From DQ towards DQG, one inequality at a time: HBeAlH, (3e, 6o)

The model geometry is planar Cs, with these bond lengths in Å: Be–Al 2.33; Be–H1 1.33; Al–H2 1.51. Angles: Al–Be–H1 180°, H2–Al–Be 143°. H is the Coulomb Hamiltonian of 3 electrons in the 6 natural orbitals of a ²A′ CASSCF/cc-pVDZ solution, with 8 inner orbitals (7 a′, 1 a″) kept full. This finite model is defined by its integrals in double precision, and its lower bounds say nothing about the continuum.

Orbitals (Cs labels; main atomic weights; outer means beyond the valence shells):
1 (a′): σ(Be–Al); Al 3s 38%, Al 3p 30%, Be 2s 20%
2 (a′): on Al; Al 3p 80%, Al 3s 10%
3 (a″): π(Be–Al); Al 3p 54%, Be 2p 21%, non-valence 25%
4 (a′): σ*(Be–Al, Al–H2); Be 2p 46%, Al 3s 9%, non-valence 32%
5 (a′): σ*(Be–Al); Be 2p 38%, Al 3p 18%, Be 2s 14%, non-valence 20%
6 (a″): partly outer

The determinant Φ with occupations |210000⟩ and unpaired spins up lies at −257.6438 hartree. E is H's lowest doublet eigenvalue, in millihartree (mEh) from there, and −E will be called the correlation energy. Starting from the DQ lower bound, how much does each short violated inequality of type G buy?

Energy bounds are rounded outwards (lower ones down, upper ones up). The gaps and percentages that follow come from the printed numbers.

⟨H⟩ is linear in the one- and two-electron density matrices (the moments), so its minimum under conditions that every state obeys is a lower bound, here certified in interval arithmetic. The minimizing moments are called the optimum. With annihilators a, occupations n = a†a and their total N, ⟨B†B⟩ ≥ 0 for any linear combination B of monomials aa (D), a†a† (Q) or a†a (G). With S_z = S = 1/2, the sum rules are ⟨X(N↑ − 2)⟩ = ⟨X(N↓ − 1)⟩ = ⟨XS₊⟩ = 0 for X = 1 or a†a.

Full CI (36 ²A′ functions) gives a state Ψ with the leading weights |210000⟩ 0.951, |012000⟩ 0.016, |110100⟩ 0.011, |010200⟩ 0.0066, |101001⟩ 0.0057, |010020⟩ 0.0031 and occupations 1.923, 0.993, 0.039, 0.027, 0.012, 0.007. Ψ proves E ≤ −32.436 and is numerically exact, so a lower bound's gap to that is its own slack. DQ gives E ≥ −51.03, a gap of 57% of the correlation energy, and DQG gives E ≥ −32.667 (0.71%, in 0.2 s). Each step below finds a few monomials that expose a violation in the last optimum, imposes the condition on all their combinations (a small block of its matrix), and minimizes again. Progress is given as a share of the way from DQ to DQG. Moments are uncertified, and those of the DQ optimum include the occupations 1.892, 0.943, 0.080, 0.038, 0.026, 0.020.

Step 1. The optimum violates G on orbital 1 [σ(Be–Al)]. For B = a†₁↑a₁↓, B†B = (1−n₁↑)n₁↓ = n₁↓ − n₁↑n₁↓ has the mean 0.004 in Ψ, but −0.017 in that optimum. Then E ≥ −49.58, up by 1.45, and 7.9% of the way.

Step 2. The optimum violates G on orbitals 1 [σ(Be–Al)], 2 [on Al], 3 [π(Be–Al)] and 6 [partly outer]. Take B₁ = a†₃↓a₁↓, B₂ = a†₁↑a₃↑ and B₃ = a†₂↑a₆↑.
rounded mean of | Ψ | after step 1
B₁†B₁ = n₁↓(1−n₃↓) = n₁↓ − n₁↓n₃↓ | 0.955 | 0.944
B₂†B₂ = (1−n₁↑)n₃↑ = n₃↑ − n₁↑n₃↑ | 0.017 | 0.024
B₃†B₃ = (1−n₂↑)n₆↑ = n₆↑ − n₂↑n₆↑ | 0.005 | 0.023
B₁†B₂ = a†₁↓a₃↓a†₁↑a₃↑ = a†₁↑a†₁↓a₃↓a₃↑ | −0.124 | −0.160
B₁†B₃ = a†₁↓a₃↓a†₂↑a₆↑ = a†₁↓a†₂↑a₆↑a₃↓ | 0.060 | 0.145
B₂†B₃ = a†₃↑a₁↑a†₂↑a₆↑ = −a†₂↑a†₃↑a₆↑a₁↑ | −0.008 | 0.000
For B = B₁ + 3B₂ − 3B₃, the last column gives ⟨B†B⟩ = 0.944 + 9×0.024 + 9×0.023 − 6×0.160 − 6×0.145 − 18×0.000 = −0.463, against 0.193 in Ψ. Then E ≥ −46.09, up by 3.49, and 27% of the way.

Step 3. The optimum violates G on orbitals 1 [σ(Be–Al)], 2 [on Al], 3 [π(Be–Al)] and 6 [partly outer]. Take B₁ = a†₃↑a₁↑, B₂ = a†₂↑a₆↑ and B₃ = a†₁↓a₃↓.
rounded mean of | Ψ | after step 2
B₁†B₁ = n₁↑(1−n₃↑) = n₁↑ − n₁↑n₃↑ | 0.967 | 0.944
B₂†B₂ = (1−n₂↑)n₆↑ = n₆↑ − n₂↑n₆↑ | 0.005 | 0.018
B₃†B₃ = (1−n₁↓)n₃↓ = n₃↓ − n₁↓n₃↓ | 0.020 | 0.018
B₁†B₂ = a†₁↑a₃↑a†₂↑a₆↑ = a†₁↑a†₂↑a₆↑a₃↑ | 0.025 | 0.120
B₁†B₃ = a†₁↑a₃↑a†₁↓a₃↓ = a†₁↑a†₁↓a₃↓a₃↑ | −0.124 | −0.133
B₂†B₃ = a†₆↑a₂↑a†₁↓a₃↓ = −a†₁↓a†₆↑a₃↓a₂↑ | −0.003 | 0.003
For B = B₁ − 3B₂ + 3B₃, the last column gives ⟨B†B⟩ = 0.944 + 9×0.018 + 9×0.018 − 6×0.120 − 6×0.133 − 18×0.003 = −0.304, against 0.352 in Ψ. Then E ≥ −44.64, up by 1.45, and 35% of the way.

Step 4. The optimum violates G on orbitals 1 [σ(Be–Al)], 2 [on Al], 4 [σ*(Be–Al, Al–H2)] and 5 [σ*(Be–Al)]. Take B₁ = a†₄↑a₁↑, B₂ = a†₂↑a₅↑ and B₃ = a†₁↓a₄↓.
rounded mean of | Ψ | after step 3
B₁†B₁ = n₁↑(1−n₄↑) = n₁↑ − n₁↑n₄↑ | 0.960 | 0.954
B₂†B₂ = (1−n₂↑)n₅↑ = n₅↑ − n₂↑n₅↑ | 0.003 | 0.017
B₃†B₃ = (1−n₁↓)n₄↓ = n₄↓ − n₁↓n₄↓ | 0.009 | 0.011
B₁†B₂ = a†₁↑a₄↑a†₂↑a₅↑ = a†₁↑a†₂↑a₅↑a₄↑ | −0.030 | −0.123
B₁†B₃ = a†₁↑a₄↑a†₁↓a₄↓ = a†₁↑a†₁↓a₄↓a₄↑ | −0.079 | −0.099
B₂†B₃ = a†₅↑a₂↑a†₁↓a₄↓ = −a†₁↓a†₅↑a₄↓a₂↑ | 0.002 | 0.001
For B = B₁ + 4B₂ + 4B₃, the last column gives ⟨B†B⟩ = 0.954 + 16×0.017 + 16×0.011 − 8×0.123 − 8×0.099 + 32×0.001 = −0.342, against 0.344 in Ψ. Then E ≥ −43.37, up by 1.27, and 42% of the way.

Step 5. The optimum violates G on orbitals 1 [σ(Be–Al)], 2 [on Al], 3 [π(Be–Al)] and 6 [partly outer]. Take B₁ = a†₃↑a₁↑, B₂ = a†₆↑a₂↑ and B₃ = a†₁↓a₃↓.
rounded mean of | Ψ | after step 4
B₁†B₁ = n₁↑(1−n₃↑) = n₁↑ − n₁↑n₃↑ | 0.967 | 0.960
B₂†B₂ = n₂↑(1−n₆↑) = n₂↑ − n₂↑n₆↑ | 0.983 | 0.955
B₃†B₃ = (1−n₁↓)n₃↓ = n₃↓ − n₁↓n₃↓ | 0.020 | 0.019
B₁†B₂ = a†₁↑a₃↑a†₆↑a₂↑ = −a†₁↑a†₆↑a₃↑a₂↑ | −0.008 | −0.010
B₁†B₃ = a†₁↑a₃↑a†₁↓a₃↓ = a†₁↑a†₁↓a₃↓a₃↑ | −0.124 | −0.125
B₂†B₃ = a†₂↑a₆↑a†₁↓a₃↓ = a†₁↓a†₂↑a₆↑a₃↓ | 0.060 | 0.105
For B = B₁ − B₂ + 7B₃, the last column gives ⟨B†B⟩ = 0.960 + 0.955 + 49×0.019 + 2×0.010 − 14×0.125 − 14×0.105 = −0.354, against 0.370 in Ψ. Then E ≥ −42.67, up by 0.70, and 46% of the way.

Step 6. The optimum violates G on orbitals 1 [σ(Be–Al)] and 2 [on Al]. Take B₁ = a†₂↑a₁↓ and B₂ = a†₁↑a₁↓.
rounded mean of | Ψ | after step 5
B₁†B₁ = n₁↓(1−n₂↑) = n₁↓ − n₁↓n₂↑ | 0.002 | 0.010
B₂†B₂ = (1−n₁↑)n₁↓ = n₁↓ − n₁↑n₁↓ | 0.004 | 0.000
B₁†B₂ = −n₁↓a†₁↑a₂↑ | 0.000 | 0.010
In the last column B₂ has a mean square of about zero, which by Cauchy–Schwarz leaves no room for such a cross term. For B = B₁ − B₂, ⟨B†B⟩ = 0.010 + 0.000 − 2×0.010 = −0.010, against 0.006 in Ψ. Then E ≥ −42.47, up by 0.20, and 47% of the way.

Step 7. The optimum violates G on orbitals 1 [σ(Be–Al)] and 4 [σ*(Be–Al, Al–H2)]. Take B₁ = a†₄↑a₁↓ and B₂ = a†₁↑a₁↓.
rounded mean of | Ψ | after step 6
B₁†B₁ = n₁↓(1−n₄↑) = n₁↓ − n₁↓n₄↑ | 0.9519 | 0.9391
B₂†B₂ = (1−n₁↑)n₁↓ = n₁↓ − n₁↑n₁↓ | 0.0036 | 0.0001
B₁†B₂ = −n₁↓a†₁↑a₄↑ | −0.0421 | −0.0552
In the last column the cross term's size exceeds the Cauchy–Schwarz limit √(0.9391×0.0001) = 0.0097. For B = B₁ + 11B₂, ⟨B†B⟩ = 0.9391 + 121×0.0001 − 22×0.0552 = −0.2632, against 0.4613 in Ψ. Then E ≥ −42.16, up by 0.31, and 48% of the way.

Step 8. The optimum violates G on orbitals 1 [σ(Be–Al)], 2 [on Al] and 5 [σ*(Be–Al)]. Take B₁ = a†₁↑a₅↓ and B₂ = a†₁↑a₂↓.
rounded mean of | Ψ | after step 7
B₁†B₁ = (1−n₁↑)n₅↓ = n₅↓ − n₁↑n₅↓ | 0.0033 | 0.0057
B₂†B₂ = (1−n₁↑)n₂↓ = n₂↓ − n₁↑n₂↓ | 0.0014 | 0.0020
B₁†B₂ = (1 − n₁↑)a†₅↓a₂↓ | −0.0017 | −0.0070
In the last column the cross term's size exceeds the Cauchy–Schwarz limit √(0.0057×0.0020) = 0.0034. For B = B₁ + B₂, ⟨B†B⟩ = 0.0057 + 0.0020 − 2×0.0070 = −0.0063, against 0.0013 in Ψ. Then E ≥ −42.02, up by 0.14, and 49% of the way.

Step 9. The optimum violates G on orbitals 1 [σ(Be–Al)], 2 [on Al], 4 [σ*(Be–Al, Al–H2)] and 5 [σ*(Be–Al)]. Take B₁ = a†₄↑a₂↑, B₂ = a†₁↑a₅↑ and B₃ = a†₁↓a₂↓.
rounded mean of | Ψ | after step 8
B₁†B₁ = n₂↑(1−n₄↑) = n₂↑ − n₂↑n₄↑ | 0.974 | 0.959
B₂†B₂ = (1−n₁↑)n₅↑ = n₅↑ − n₁↑n₅↑ | 0.006 | 0.019
B₃†B₃ = (1−n₁↓)n₂↓ = n₂↓ − n₁↓n₂↓ | 0.010 | 0.013
B₁†B₂ = a†₂↑a₄↑a†₁↑a₅↑ = −a†₁↑a†₂↑a₅↑a₄↑ | 0.030 | 0.108
B₁†B₃ = a†₂↑a₄↑a†₁↓a₂↓ = a†₁↓a†₂↑a₄↑a₂↓ | −0.085 | −0.099
B₂†B₃ = a†₅↑a₁↑a†₁↓a₂↓ = −a†₁↓a†₅↑a₂↓a₁↑ | −0.003 | −0.002
For B = B₁ − 4B₂ + 5B₃, the last column gives ⟨B†B⟩ = 0.959 + 16×0.019 + 25×0.013 − 8×0.108 − 10×0.099 + 40×0.002 = −0.186, against 0.350 in Ψ. Then E ≥ −41.78, up by 0.24, and 50% of the way.

Step 10. The optimum violates G on orbitals 1 [σ(Be–Al)], 2 [on Al] and 5 [σ*(Be–Al)]. Take B₁ = a†₅↑a₁↓, B₂ = a†₁↑a₂↓ and B₃ = a†₁↑a₁↓.
rounded mean of | Ψ | after step 9
B₁†B₁ = n₁↓(1−n₅↑) = n₁↓ − n₁↓n₅↑ | 0.9536 | 0.9422
B₂†B₂ = (1−n₁↑)n₂↓ = n₂↓ − n₁↑n₂↓ | 0.0014 | 0.0050
B₃†B₃ = (1−n₁↑)n₁↓ = n₁↓ − n₁↑n₁↓ | 0.0036 | 0.0014
B₁†B₂ = a†₁↓a₅↑a†₁↑a₂↓ = a†₁↑a†₁↓a₅↑a₂↓ | −0.0324 | −0.0593
B₁†B₃ = −n₁↓a†₁↑a₅↑ | 0.0110 | 0.0276
B₂†B₃ = (1 − n₁↑)a†₂↓a₁↓ | −0.0010 | 0.0037
For B = B₁ + 7B₂ − 7B₃, the last column gives ⟨B†B⟩ = 0.9422 + 49×0.0050 + 49×0.0014 − 14×0.0593 − 14×0.0276 − 98×0.0037 = −0.3234, against 0.6890 in Ψ. Then E ≥ −41.64, up by 0.14, and 51% of the way.

Some later steps, taken in the same way:
step | type | the block's lowest eigenvalue | E ≥ | of the way | gap over −E
15 | G | −0.0034 | −40.79 | 56% | 26%
20 | G | −0.0014 | −40.36 | 58% | 24%
30 | G | −0.00052 | −39.66 | 62% | 22%
40 | G | −0.00032 | −39.39 | 63% | 21%

At step 10, withdrawing the block of step 1, 2, 3, 4, 5, 6, 7, 8, 9 or 10 would cost under 0.01, 0.69, 1.64, 1.04, 0.84, 0.08, 0.22, 0.09, 0.29 or 0.14 mEh. After step 40, the whole matrix still has an eigenvalue of −0.025 in G.